The mixture A₂B₂C in a one-dimensional trap, with contact forces

Two bosons A of mass 3, two bosons B of mass 6 and one particle C of mass 1 move in ℝ, each with p²/2m + ½mx² (ħ = ω = 1). A pair at distance r has V = 0.5δ(r) for AA, V = −0.25δ(r) for AB, V = δ(r) for AC, V = −0.5δ(r) for BB and V = −0.25δ(r) for BC. E is the ground-state energy.

Bounds, including those on the pairs' levels, are rounded outwards (lower ones down, upper ones up). The gap and percentages come from the printed numbers.

The total mass is 6 + 12 + 1 = 19. Post's identity makes H − 1/2 a sum of pair terms ½wp² + ½kr² + V, with k = mm′/19 and w = (m + m′)²/(19mm′). For gδ(r) the lowest level is η√(wk), where 2Γ(¾ − η/2)/Γ(¼ − η/2) = −γ and γ = g/(w³k)^¼.
pair | number | k | w | √(wk) | γ | η | level ≥
AA | 1 | 9/19 | 4/19 | 0.3158 | 1.939 | 1.0754 | 0.3396
AB | 4 | 18/19 | 9/38 | 0.4737 | −0.7464 | −0.0680 | −0.0323
AC | 2 | 3/19 | 16/57 | 0.21053 | 4.1136 | 1.25892 | 0.2650
BB | 1 | 36/19 | 4/19 | 0.6316 | −1.3712 | −0.8348 | −0.5273
BC | 2 | 6/19 | 49/114 | 0.3684 | −0.6282 | 0.0442 | 0.0162
So E ≥ 0.5 + 0.3396 − 4 × 0.0323 + 2 × 0.2650 − 0.5273 + 2 × 0.0162 = 0.7455.

The internal kinetic energy of A₂ and B₂ can be reshared, since any normalized mix of pᵢ − P/N, pⱼ − P′/N′ and two species' relative momentum is conjugate to r, with P and P′ their total momenta. A share s from N bosons of total mass M gives like pairs w = 4s/M, and n unlike pairs √w = Σ√(s(N − 1)²/Mn) + √((M + M′)²/19MM′n). A gives 0.203 (was 6/19) to AA, 0.747 (was 12/19) to AB and 0.05 (was 1/19) to AC; B gives 0.165 (was 6/19) to AB, 0.814 (was 12/19) to BB and 0.021 (was 1/19) to BC (90 ms to optimize).
pair | w, rounded down | √(wk) | γ | η | level ≥
AA | 0.203 × 2/3 ≥ 0.13533 | 0.2532 | 2.7012 | 1.1631 | 0.2944
AB | [√(0.747 × 1/24) + √(0.165 × 1/48) + √(9/152)]² ≥ 0.22885 | 0.465624 | −0.765856 | −0.087413 | −0.0408
AC | [√(0.05 × 1/12) + √(49/228)]² ≥ 0.27892 | 0.209857 | 4.13331 | 1.259889 | 0.2643
BB | 0.814 × 1/3 ≥ 0.27133 | 0.71701 | −1.133599 | −0.50668 | −0.3633
BC | [√(0.021 × 1/24) + √(169/456)]² ≥ 0.40750 | 0.3587 | −0.653875 | 0.0207 | 0.0074
Now E ≥ 0.5 + 0.2944 − 4 × 0.0408 + 2 × 0.2643 − 0.3633 + 2 × 0.0074 = 0.8113.

From above take exp(−½Σar²), with a = 0.073 for AA, 1.4 for AB, −0.043 for AC, 4.7 for BB and 0.35 for BC. A pair has ⟨r²⟩ = (1/2)R and ⟨δ⟩ = 1/√(πR), where R is its resistance in a network of conductances a. Modes within A have stiffness 2 × 0.073 + 2 × 1.4 − 1 × 0.043 = 2.903 and within B have stiffness 2 × 1.4 + 2 × 4.7 + 1 × 0.35 = 12.55. Energies are rounded up.
pair | R | (1/4)a(1/m + 1/m′) | (1/4)kR | ⟨V⟩ | all such pairs
AA | 2/2.903 ≈ 0.6889 | 0.0122 | 0.0816 | 0.3399 | 0.4337
AB | (1/2)/2.903 + (1/2)/12.55 + 1/5.502 ≈ 0.3938 | 0.1750 | 0.0933 | −0.2247 | 0.1744
AC | (1/2)/2.903 + 1/0.53622 ≈ 2.0371 | −0.0143 | 0.0805 | 0.3953 | 0.9230
BB | 2/12.55 ≈ 0.15936 | 0.3917 | 0.0755 | −0.7066 | −0.2394
BC | (1/2)/12.55 + 1/0.61266 ≈ 1.6721 | 0.1021 | 0.1321 | −0.1090 | 0.2504
With the centre of mass, E ≤ 2.0421.

So 0.8113 ≤ E ≤ 2.0421. The gap 1.2308 is 42% of the trial state's Σ|⟨V⟩| = 2.95, and resharing closed 5% of Post's. Gaussians of the unrounded widths overshoot the reshared levels by totals of 0.1762 for AA, 0.2187 for AB, 0.4915 for AC, 0.1578 for BB and 0.1533 for BC, leaving 0.0333 for the trial state's extra kinetic energy and rounding. Attraction wins, as E is below the free 2.5.

Changing only AB gives:
V for AB | A's share to AB | Post | reshared | upper
0.25δ(r) | 0.479 | 2.427 | 2.572 | 3.564
−0.125δ(r) | 0.622 | 1.359 | 1.457 | 2.473
−0.5δ(r) | 0.889 | −1.061 | −0.905 | 1.022